Closed-walk bounds for the Γ-matrix Kitaev model on the pendant-spin ruby lattice, K = (3, 2, 2)

Spins 3/2, each with five anticommuting Hermitian matrices Γ that square to 1, sit on the infinite ruby lattice with one extra site hanging from every site. Its 2D cell has twelve sites (A1 to A6, B1 to B6), and A4(0,1) is A4 shifted by (0,1) cells. Each cell's 18 bonds form three symmetry classes:
class 1, K₁ = 3: A1–A3, A1–A6, A2–A4, A2–A5, A3–A6, A4–A5 (making triangles)
class 2, K₂ = 2: A1–A2, A1–A4(0,1), A2–A3(−1,0), A3–A5(0,1), A4–A6(−1,0), A5–A6 (making hexagons)
class 3, K₃ = 2: A1–B1, A2–B2, A3–B6, A4–B3, A5–B4, A6–B5 (to the pendant sites, making dimers)
A site uses a different Γ for each of its bonds in H = Σ K ΓᵢΓⱼ. Bound the ground-state energy per site, e, without assuming a flux sector.

Bounds are rounded outwards (lower ones down, upper ones up). Gaps come from the printed bounds.

Kitaev's mapping turns H into free Majorana fermions with conserved bond signs uᵢⱼ = −uⱼᵢ = ±1. For the best signs, e = −⟨|ε|⟩/2, averaged over the eigenvalues ε of Mᵢⱼ = iKuᵢⱼ. Row sums show |ε| ≤ 12. The moments μₙ = ⟨εⁿ⟩ count closed walks, and odd loops cancel against their reverses. Let w₁, w₂, w₃ be the mean product of iu around these loops, from −1 (π flux) to 1:
w₁: A1–A2–A5–A6, three squares a cell
w₂: A1–A2–A4–A5–A6–A3, three hexagons a cell
w₃: A1–A2–A3(−1,0)–A5(−1,1)–A6(−1,1)–A4(0,1), one hexagon a cell
With ΣK² = 30 at A1 and 4 at B1,
  μ₂ = 17
  μ₄ = 803 + 72w₁
  μ₆ = 45497 + 10152w₁ + 972w₂ + 64w₃
  μ₈ = 2785467 + 1026864w₁ + 152928w₂ + 13312w₃ + 46080v
where −1 ≤ v ≤ 1 averages the 24 further loops a cell that 8 steps can trace.

Cauchy–Schwarz gives e ≥ −√μ₂/2 ≥ −2.0616. An even polynomial that touches t = |ε| from above at 5/2 and 15/2 uses more:
  2671875 + 587500t² − 9200t⁴ + 64t⁶ − 2400000t = (2t − 5)²(2t − 15)²(475 + 80t + 4t²) ≥ 0.
Averaging gives 2400000⟨|ε|⟩ ≤ 8183583 − 12672w₁ + 62208w₂ + 4096w₃, which is at most 8262559, at w₁ = −1, w₂ = 1 and w₃ = 1. So e ≥ −8262559/4800000 > −1.7214.

For a trial sector, take u = 1 along each bond as listed, but −1 on A3–A6 and A3–A5(0,1), repeated in every cell. Then w₁ = −1, w₂ = 1 and w₃ = 1, and this sector has μ₄ = 731 and μ₆ = 36381. Hölder's inequality gives e ≤ −√(μ₂³/μ₄)/2 ≤ −1.2962, and polynomials under |ε| of degree 8, 12 and 60 give −1.4242, −1.4739 and −1.5758. An uncertified band sum is −1.5782.

Any even polynomial above |ε| on [0, 12] bounds e from below once every loop is given its worst flux. A linear program picks one of each degree, and Sturm's theorem checks it. The last two columns describe the uncertified optimum, and like the gap they use the loop relations.
degree | loop types | e ≥ | with loop relations | relative gap to −1.5758 | touches at t | w₁, w₂, w₃
2 | 0 | −2.0616 | −2.0616 | 31% | 4.1 | –
4 | 1 | −1.9495 | −1.9495 | 24% | 3.7, 12.0 | −1
6 | 3 | −1.7136 | −1.7136 | 8.7% | 2.2, 7.6 | −0.21, 1, 1
8 | 6 | −1.6978 | −1.6936 | 7.5% | 2.0, 7.3, 12.0 | −0.33, 1, 1
10 | 17 | −1.6495 | −1.6410 | 4.1% | 1.5, 6.0, 8.2 | −0.57, 1, 1
12 | 67 | −1.6439 | −1.6305 | 3.5% | 1.4, 5.7, 8.0, 12.0 | −0.56, 1, 1
14 | 241 | −1.6267 | −1.6119 | 2.3% | 1.2, 4.8, 7.1, 8.6 | −0.89, 0.06, 0.84
The 10490 loop relations at degree 14 are among the linear inequalities that follow when two loops' signs fix that of a third.

The best lower bound is the table's entry for degree 14 with loop relations, from a separate polynomial that isn't printed. So −1.6119 ≤ e ≤ −1.5758. The 0.0361 between the bounds is too wide for this energy argument to fix the sign of w₁, w₂ or w₃.